A dilute two-dimensional Bose gas with three repulsive steps

Spinless bosons fill the plane, with ħ = mass = 1 and a pair potential v(r) that is 100 up to r = 0.3, 9 up to r = 0.7, 2.25 up to r = 1 and 0 beyond. We bound the ground-state energy per particle, e, in the thermodynamic limit, at the densities n = 0.002, n = 10⁻¹², n = 2×10⁻¹⁸ and n = 10⁻⁴⁴.

Bounds on e are rounded outwards (lower ones down, upper ones up), and the gaps between them come from the printed numbers. Each k² is rounded down.

Solve ∇²f = vf outwards, with I₀(κr) and K₀(κr), κ = √v: κ = 10 gives f′/f = 8.100 at r = 0.3, κ = 3 gives f′/f = 2.487 at r = 0.7 and κ = 1.5 gives f′/f = 1.463 at r = 1. Matching ln(r/a) gives the scattering length a = exp(−1/1.463) = 0.5048. Energies marked * are in units of the dilute limit, 2πn/|ln na²|.

Dyson's lemma. If −∇²f + vf = k²f has f > 0 and f′ ≥ 0 up to R, then integrating along rays in the other particles' Voronoi cells gives H ≥ k²X/2, where X counts the particles with a neighbour within R. The others form a packing, so their share is at most 2/(√3 nR²) (Thue), and e ≥ k²(1 − share)/2.

From above, take such an f with f′(b) just above 0, scaled to 1 from b on. Its product over pairs has e = (n/2)∫g(v − ½∇²ln f) (Jackson–Feenberg). The bracket is nonnegative, and as f ≤ 1 the pair distribution obeys g ≤ f²/(1 − h)², with h = n∫(1 − f²). So e ≤ e₂/(1 − h)², where e₂ = (n/2)∫(f′² + vf²).

Quantity | n = 0.002 | n = 10⁻¹² | n = 2×10⁻¹⁸ | n = 10⁻⁴⁴
na² | 0.000510 | 2.55×10⁻¹³ | 5.10×10⁻¹⁹ | 2.55×10⁻⁴⁵
R | 33 | 1.5×10⁶ | 1.1×10⁹ | 1.5×10²²
k² | 0.000528 | 6.27×10⁻¹⁴ | 7.96×10⁻²⁰ | 1.74×10⁻⁴⁶
packed share | 0.530 | 0.513 | 0.477 | 0.513
e* ≥ | 0.0748 | 0.0704 | 0.0697 | 0.0692
b | 10 | 400000 | 3×10⁸ | 4×10²¹
h | 0.10952 | 0.0188 | 0.01418 | 0.00502
e₂* | 1.35951 | 1.0866 | 1.05507 | 1.0232
e* ≤ | 1.7145 | 1.1287 | 1.0857 | 1.0336

Cells (Lieb–Yngvason). In Neumann cells of side ℓ, keep a share η of the kinetic energy, with gap Δ = ηπ²/(2ℓ²), and turn the rest into UX, with U = (1 − η)k²/2. In the constant state |0⟩ of p particles, let q be the chance that a pair is within R, and q₀ ≤ 1 its value without walls. Then ⟨X⟩ ≥ x = p(q/q₀)(1 − (1 − q₀)^(p−1)), and counting pairs gives ⟨X²⟩/⟨X⟩ ≤ w = min(p, p(p − 1)q[2 + (p − 2)(4q₀ + (p − 3)q)]/x). Since X ≥ X|0⟩⟨0|X/⟨X⟩, the cell's energy Eₚ is at least the smaller root of E² − (Δ + Uw)E + ΔUx, and E₁ = 0. If Eₚ ≥ μp − c up to a p at which Eₚ ≥ μp, superadditivity extends that to all p, and e ≥ μ − c/(nℓ²). The tables show a few p, and their x, w and Eₚ* use unrounded inputs.

n = 0.002: ℓ = 31, R = 11, k² = 0.0069 and η = 0.64 give Δ* = 1.98, U* = 0.749 and q = 0.2843. Take μ* = 0.1985.
p | 2 | 3 | 4
x | 0.5687 | 1.369 | 2.240
w | 2.000 | 3.000 | 4.000
Eₚ* | 0.2625 | 0.5529 | 0.7955
Eₚ* − μ*p | −0.1345 | −0.0426 | 0.0015
The worst of all p ≤ 4 is p = 1, so e* ≥ 0.1985 − 0.1985/1.922, which certifies 0.0952.

n = 10⁻¹²: ℓ = 1.5×10⁶, R = 470000, k² = 6.96×10⁻¹³ and η = 0.43 give Δ* = 4.35, U* = 0.915 and q = 0.2312. Take μ* = 0.3161.
p | 2 | 4 | 6
x | 0.4624 | 2.007 | 3.786
w | 2.000 | 4.000 | 6.000
Eₚ* | 0.3139 | 1.168 | 1.899
Eₚ* − μ*p | −0.3183 | −0.0964 | 0.0024
The worst of all p ≤ 6 is p = 2, so e* ≥ 0.3161 − 0.3183/2.25, which certifies 0.174.

n = 2×10⁻¹⁸: ℓ = 10⁹, R = 3.3×10⁸, k² = 9.39×10⁻¹⁹ and η = 0.35 give Δ* = 5.79, U* = 1.02 and q = 0.2522. Take μ* = 0.4022.
p | 2 | 4 | 6
x | 0.5044 | 2.109 | 3.878
w | 2.000 | 4.000 | 6.000
Eₚ* | 0.4019 | 1.488 | 2.414
Eₚ* − μ*p | −0.4025 | −0.1208 | 0.0008
The worst of all p ≤ 6 is p = 2, so e* ≥ 0.4022 − 0.4025/2, which certifies 0.200.

n = 10⁻⁴⁴: ℓ = 1.6×10²², R = 4.1×10²¹, k² = 2.39×10⁻⁴⁵ and η = 0.36 give Δ* = 11.3, U* = 1.25 and q = 0.1636. Take μ* = 0.5311.
p | 2 | 6 | 9
x | 0.3272 | 3.259 | 6.012
w | 2.000 | 6.000 | 9.000
Eₚ* | 0.3436 | 2.898 | 4.787
Eₚ* − μ*p | −0.7186 | −0.2886 | 0.0071
The worst of all p ≤ 9 is p = 2, so e* ≥ 0.5311 − 0.7186/2.56, which certifies 0.250.

Result | n = 0.002 | n = 10⁻¹² | n = 2×10⁻¹⁸ | n = 10⁻⁴⁴
e* ≥, cells reoptimized for Temple's Ux(Δ − Uw)/(Δ − Ux) | 0.0775 | 0.143 | 0.169 | 0.232
best gap/upper bound | 94% | 85% | 82% | 76%